Exactly solvable pieces for the mixed-spin (1/2, 1) Heisenberg model on the two-sublattice square-hexagon-dodecagon lattice, J = (1, −1/3, 1/2)

Spins 1/2 (A sites) and 1 (B sites) sit on the infinite square-hexagon-dodecagon lattice (4.6.12). Its 2D cell has twelve sites (A1 to A6, B1 to B6), and B5(0,1) is B5 shifted by (0,1) cells. Each cell's 18 bonds form three symmetry classes:
class 1, J₁ = 1: A1–B2, A2–B1, A3–B3, A4–B4, A5–B6, A6–B5 (making dimers)
class 2, J₂ = −1/3: A1–B1, A2–B2, A3–B5, A4–B6, A5–B4, A6–B3 (making dimers)
class 3, J₃ = 1/2: A1–B3, A2–B5(0,1), A3–B4, A4–B2, A5–B1(1,−1), A6–B6(−1,0) (making dimers)
H = Σ J Sᵢ·Sⱼ counts each bond once, with ħ = 1. Bound the ground-state energy per site, e.

Decimal bounds are rounded outwards (lower ones down, upper ones up). Gaps and percentages come from the printed numbers.

Let cₖ be the mean of ⟨S·S⟩ over class k. The classes have 1/2, 1/2 and 1/2 bonds per site, so e = (1/2)c₁ − (1/6)c₂ + (1/4)c₃. An operator inequality on a small piece, averaged over its symmetry copies, constrains c₁, c₂ and c₃ in any state. Minimizing e under such constraints gives a lower bound. A piece's sites are numbered as listed, and a sum of spins shares its letter with its quantum number.

Single bonds allow −1 ≤ c₁, c₂, c₃ ≤ 1/2 for spins 1/2 and 1, so e ≥ −5/6, with the optimum c = (−1, 1/2, −1).

Stars.
(a) On the two-arm star {A1, B2, B3}, K = S₂+S₃ and T = S₁+K give S₁·K = (1/2)T(T+1) − (1/2)K(K+1) − 3/8, with minimum −3/2 at (K, T) = (2, 3/2) (next −1 at (1, 1/2), then 0 at (0, 1/2)). Its bonds 1–2 (class 1) and 1–3 (class 3) give c₁ + c₃ ≥ −3/2, which the last optimum's −2 violates.
By c₁ ≥ −1, c₂ ≤ 1/2 and (a), e = (1/4)c₁ + (1/6)(−c₂) + (1/4)(c₁ + c₃) ≥ −1/4 − 1/12 − 3/8 = −17/24, now at c = (−1, 1/2, −1/2).

Complete multipartite pieces gain nothing, as c = (−1, 1/2, −1/2) still satisfies the one inequality kept for these pieces: 2c₁ + 2c₂ ≥ −3, from equal weights on the square {A1, A2, B1, B2} (opposite corners first).

Trial states give upper bounds.
Put A2, A5, A6, B2, B3 and B4 down and A1, A3, A4, B1, B5 and B6 up in every cell. Then 6 of 6, 0 of 6 and 6 of 6 bonds are antiparallel, so c = (−1/2, 1/2, −1/2) and e ≤ −11/24 < −0.4583.
On each antiparallel bond of class 1, with i up and j down, now apply exp(−2iθ SˣᵢSʸⱼ), and write s = sin θ, u = cos θ. These gates commute, and a partner of spin S shortens a site's mean spin by u^(2S). Summing 2S over a site's partners gives m = 2 (A1, A2, A3, A4, A5, A6) and 1 (B1, B2, B3, B4, B5, B6). With g = uᵐ⁻¹, a gated bond's ⟨S·S⟩ is multiplied by gᵢgⱼ + s(gᵢ + gⱼ), and any other's by u^(2S) for each partner that its ends don't share:
  c₁ = −(1/2)u − (1/2)s − (1/2)su
  c₂ = (1/2)u³
  c₃ = −(1/2)u³
At s = 0.48, c ≈ (−0.8892, 0.3376, −0.3376) and e ≤ −0.5852.
Or isolate the bonds {A1, B2}, {A2, B1}, {A3, B3}, {A4, B4}, {A5, B6} and {A6, B5}, repeated in every cell. Rotation-averaged ground states make all other bonds vanish. So e ≤ (−6 × 1)/12 = −1/2 = −0.5.

Each row keeps the pieces above it, except in the last column. Gaps run from the exact fractions above to the −0.5852 of the gated state, relative to its magnitude.
pieces added | inequalities kept for these pieces (the strongest for each left side) | e ≥ | gap | e ≥ from these and single bonds
single bonds | 6 | −0.8334 | 42% | −0.8334
stars | 4 | −0.7084 | 21% | −0.7084
complete multipartite pieces | 1 | −0.7084 | 21% | −0.8334
Of the inequalities kept in all rows together, three aren't printed above, as no bound in the table needs them.

So −0.7084 ≤ e ≤ −0.5852. The gated state leaves slack 0.1108 in c₁ ≥ −1, 0.1624 in c₂ ≤ 1/2 and 0.2732 in (a). Multiplied by 1/4, 1/6 and 1/4, that is 22%, 22% and 55% of the gap of 0.1232 (99% in all, owing to rounding). With e ≤ −0.5852, single bonds and the lettered inequalities force c₁ ≤ −0.507; c₂ ≥ −0.239; −0.993 ≤ c₃ ≤ −0.007. Separable pairs have c₁ ≥ −1/2, so there are entangled bonds in class 1.